Exact dimer ground states of a spin-½ chain with two dimers per cell

Each cell n ∈ ℤ has spins aₙ, bₙ, cₙ and dₙ of length ½ (ħ = 1), in that order. With Tₙ = aₙ + bₙ and Uₙ = cₙ + dₙ,

H = D + λV, D = Σₙ [0.5 Tₙ² + 0.5 Uₙ²], V = Σₙ [cₙ·Tₙ₊₁ + aₙ₊₁·Uₙ − cₙ₊₁·Uₙ].

Singlets on these dimers have energy 0. Bracket the range −λ₋ ≤ λ ≤ λ₊ in which no state is lower.

Bounds are rounded outwards (lower ones down, upper ones up), but values after ≈ are rounded to the nearest. Percentages come from the printed bounds.

If C is a spin, or a sum of spins, outside a dimer of total spin T, and has length at most ℓ, then −r T²/2 ≤ C·T ≤ ℓ T²/2, with r = 1 for ℓ = ½ and ℓ + 1 otherwise, the triplet being the worst case. H ≥ 0 as long as each dimer's term in D pays for its terms in λV.

For λ > 0, the terms of V, grouped by dimer, obey cₙ₋₁·Tₙ ≥ −Tₙ²/2 and aₙ₊₁·Uₙ − cₙ₊₁·Uₙ ≥ −(1 + 1/2) Uₙ²/2, so λ₊ ≥ 2/3. H is also the sum of the translates of

0.5 T₂² + 0.5 U₁² + λ[c₁·T₂ + a₂·U₁ − c₂·U₁],

which on c₁…c₂ first turns negative at |λ| = 0.8338 for total spin ½ and 0.8219 for 3/2 (and no sooner for any other), so λ₊ ≥ 0.821.

Any state with ⟨λV⟩ < 0 wins once |λ| > ⟨D⟩/|⟨V⟩|. Trial states that gained little or nothing are left out. As a product state that repeats every cell, couple c₁ + d₁ (spin 1) with a₂ to total spin ½, pointing up, so that, for example, ⟨c₁·a₂⟩ = −1/2, ⟨cᶻ₁⟩ = 1/3 and ⟨aᶻ₂⟩ = −1/6; point b₁ down. Per cell this has ⟨D⟩ = 11/6 and ⟨V⟩ = −17/9, so λ₊ ≤ 33/34 ≈ 0.9706. The best state of a finite run, with singlets elsewhere, gives λ₊ ≤ 0.9008 on c₁…d₂ (total spin 1), 0.8729 on c₁…b₃ (1), 0.8553 on c₁…d₃ (1) and 0.8504 on c₁…b₄ (1). Matrix-product states of bond dimension χ give λ₊ ≤ 1.0102/1.2017 ≤ 0.8407 (χ = 8) and 0.9608/1.1516 ≤ 0.8344 (χ = 16). Sharing each term among its copies in a cluster, equally or optimally, gives these lower bounds on λ₊:

best cluster tried of each length | equal shares | optimized | short of 0.8344 by | time
c₁…c₂ | 0.821 | 0.821 | 1.6% | 0.02 s
b₁…c₂ | 0.821 | 0.821 | 1.6% | 0.01 s
c₁…a₃ | 0.773 | 0.821 | 1.6% | 0.02 s
c₁…b₃ | 0.7399 | 0.822 | 1.5% | 0.05 s
c₁…c₃ | 0.821 | 0.8279 | 0.78% | 0.07 s
b₁…c₃ | 0.821 | 0.8279 | 0.78% | 0.1 s
c₁…a₄ | 0.800 | 0.8279 | 0.78% | 0.8 s
c₁…b₄ | 0.774 | 0.8285 | 0.71% | 4 s

So 0.8285 ≤ λ₊ ≤ 0.8344. The lower bound comes from the row c₁…b₄, and the upper from the state with χ = 16, by separate certificates that are not printed.

For λ < 0, the terms of −V, grouped by dimer, obey −cₙ₋₁·Tₙ ≥ −(1/2) Tₙ²/2 and cₙ₊₁·Uₙ − aₙ₊₁·Uₙ ≥ −(1 + 1/2) Uₙ²/2, so λ₋ ≥ 2/3. H is also the sum of the translates of

0.5 T₂² + 0.5 U₁² + λ[c₁·T₂ + a₂·U₁ − c₂·U₁],

which on c₁…c₂ first turns negative at |λ| = 0.8271 for total spin ½, 1.0592 for 3/2 and 4.0000 for 5/2, so λ₋ ≥ 0.827.

As a product state that repeats every cell, couple a₁ with b₁ to a singlet, so that ⟨a₁·b₁⟩ = −3/4; likewise d₁ with c₂. Per cell this has ⟨D⟩ = 3/4 and ⟨V⟩ = 3/4, so λ₋ ≤ 1. Finite runs give λ₋ ≤ 0.9971 on c₁…b₄ (total spin 1). Matrix-product states give λ₋ ≤ 0.9153/1.0297 ≤ 0.8889 (χ = 4), 0.83989/0.99254 ≤ 0.8463 (χ = 8) and 0.81222/0.96216 ≤ 0.8442 (χ = 16). Clusters give these lower bounds on λ₋:

best cluster tried of each length | equal shares | optimized | short of 0.8442 by | time
c₁…c₂ | 0.827 | 0.827 | 2.0% | 0.02 s
b₁…c₂ | 0.827 | 0.827 | 2.0% | 0.02 s
a₁…c₂ | 0.760 | 0.827 | 2.0% | 0.03 s
c₁…b₃ | 0.691 | 0.827 | 2.0% | 0.04 s
c₁…c₃ | 0.827 | 0.8356 | 1.0% | 0.07 s
b₁…c₃ | 0.827 | 0.8356 | 1.0% | 0.2 s
a₁…c₃ | 0.7909 | 0.8356 | 1.0% | 0.7 s
c₁…b₄ | 0.741 | 0.8372 | 0.83% | 4 s

So 0.8372 ≤ λ₋ ≤ 0.8442. The lower bound comes from the row c₁…b₄, and the upper from the state with χ = 16, by separate certificates that are not printed.